Building a superpotential for the cut-off Coulomb potential in four dimensions, one function at a time

In the continuum in four dimensions, H = −½∇² + V(r) in atomic units, with V(r) = −1/(r + 5). Bound the lowest level E with ℓ = 0 and with ℓ = 2 by factorizing H. Errors are relative to the binding energy.

Bounds are rounded outwards (lower ones down, upper ones up). Errors come from the printed numbers, unless stated otherwise; those marked "under" are worst cases, rounded up.

For ℓ = 0 and any φ(r), let A = d/dr − 3/(2r) + φ. On reduced radial functions H = ½A†A + L, where L = V + ½(φ′ + 3φ/r − φ²), so E ≥ inf L (Barta), as A†A ≥ 0. If the solution of Au = 0 has a finite norm and energy, it gives the upper bound ⟨L⟩. Maximizing inf L is a convex problem. Of 27 candidate terms, each step adds the one that does best and can be rounded and proved in interval arithmetic, with near ties going to the shorter formula. A few of the others, picked by rank, are compared with it, using unrounded and uncertified optima. The tables give each step's bounds, L at a few radii, and the time to round and prove the lower bound. Errors are measured from the middle of the node count's interval.

1. Alone, r/√(4 + r²) leaves an error of 8.2%. Using a constant instead would make it 1.3 times as large, and using r e^(−0.1r) instead would make it 1.5 times as large. With φ = 0.22r/√(4 + r²), L = 0.44/√(4 + r²) − 1/(5 + r) − 0.0242r²/(4 + r²) − 0.11r²/(4 + r²)^(3/2) ≥ −0.0593, tightest at r ≈ 7.0. Here u = r^(3/2) exp(−0.22√(4 + r²)).
2. Adding r e^(−0.05r) removes 92% of the error. That gain would be 97% as large with r/√(100 + r²), under 1% with 1/√r and under 1% with a constant. With φ = 0.103r/√(4 + r²) + 0.02095r e^(−0.05r), L = 0.0419e^(−0.05r) − 0.00052375r e^(−0.05r) − 0.00021945125r²e^(−0.1r) + 0.206/√(4 + r²) − 0.00215785r²e^(−0.05r)/√(4 + r²) − 1/(5 + r) − 0.0053045r²/(4 + r²) − 0.0515r²/(4 + r²)^(3/2) ≥ −0.05517, tightest at r ≈ 5.8 and 13. Here u = r^(3/2) exp(−0.103√(4 + r²) + 8.38e^(−0.05r) + 0.419r e^(−0.05r)).
3. Adding r e^(−0.0025r²) removes 8.7% of the error. That gain would be 65% as large with 1/r, 64% with a constant and 12% with r/√(100 + r²). With φ = 0.1r/√(4 + r²) + 0.026r e^(−0.05r) − 0.00345r e^(−0.0025r²), φ′ = 0.4/(4 + r²)^(3/2) + 0.0013(20 − r)e^(−0.05r) + 0.00001725(r² − 200)e^(−0.0025r²) and L ≥ −0.05514, tightest at r ≈ 6.2 and 14.

A validated node count gives −0.05482712 < E < −0.05482711.
step | lower | error | upper | error | L(2) | L(5) | L(8.4) | L(13) | L(20) | time
1 | −0.0593 | 8.2% | −0.05442 | 0.74% | −0.0188 | −0.0568 | −0.0586 | −0.0539 | −0.0475 | 10 ms
2 | −0.05517 | 0.63% | −0.0548174 | 0.018% | −0.04830 | −0.05510 | −0.05507 | −0.05516 | −0.05366 | 40 ms
3 | −0.05514 | 0.57% | −0.0548199 | 0.013% | −0.04806 | −0.05500 | −0.05507 | −0.05513 | −0.05466 | 60 ms

Refitting without one term multiplies the final unrounded error by 120 (r/√(4 + r²)), 2.1 (r e^(−0.05r)) and 1.1 (r e^(−0.0025r²)).

For ℓ = 2, L = V + ½(φ′ + 7φ/r − φ²).

1. Alone, a constant leaves an error of 3.7%. Using 1/(100 + r) instead would make it 1.8 times as large, and using e^(−0.01r) instead would make it 2.0 times as large. With φ = 0.18, L = 0.63/r − 0.0162 − 1/(5 + r) ≥ −0.02471, tightest at r ≈ 19. Here u = r^(7/2) exp(−0.18r).
2. Adding 1/(5 + r) removes 99.8% of the error. That gain would be 97% as large with r/(25 + r²). With φ = 0.21827 − 1.0835/(5 + r), L = 0.763945/r − 0.02382089645 − 3.79225/(r(5 + r)) − 0.763504455/(5 + r) − 0.045236125/(5 + r)² ≥ −0.0238209, tightest at r ≈ 18 and ∞. Here u = r^(7/2) (5 + r)^(1.0835) exp(−0.21827r).
3. Adding 1/(10 + r) removes 97% of the error. That gain would be 97% as large with r/√(100 + r²). With φ = 0.218244 − 1.0971/(5 + r) + 0.016806/(10 + r), L = 0.763854/r − 0.023815221768 − 3.83985/(r(5 + r)) − 0.7605645076/(5 + r) + 0.058821/(r(10 + r)) − 0.003667808664/(10 + r) − 0.053264205/(5 + r)² + 0.0184378626/((10 + r)(5 + r)) − 0.008544220818/(10 + r)² ≥ −0.023819181, tightest at r ≈ 13 and 26.

A validated node count gives −0.0238191286 < E < −0.0238191285.
step | lower | error | upper | error | L(8) | L(15) | L(22) | L(30) | L(50) | time
1 | −0.02471 | 3.7% | −0.023722 | 0.41% | −0.01437 | −0.02420 | −0.02460 | −0.02377 | −0.02178 | 6 ms
2 | −0.0238209 | 0.0074% | −0.02381912803 | 2.2×10⁻⁶% | −0.0237905 | −0.0238204 | −0.0238204 | −0.0238191 | −0.0238178 | 50 ms
3 | −0.023819181 | 0.00022% | −0.02381912853 | under 3×10⁻⁷% | −0.02381811 | −0.023819159 | −0.023819170 | −0.023819165 | −0.023818814 | 0.1 s

At step 3 the dual optimum (uncertified), the lowest-energy distribution that these terms can't rule out, puts probabilities 0.264 and 0.736 at r ≈ 12.4 and 25.5. Its ⟨r⟩ ≈ 22.0 and ⟨V⟩ ≈ −0.0393 compare with the true 22.3 and −0.0393.

These factorizations alone put the excitation energy between 0.03100 and 0.03133.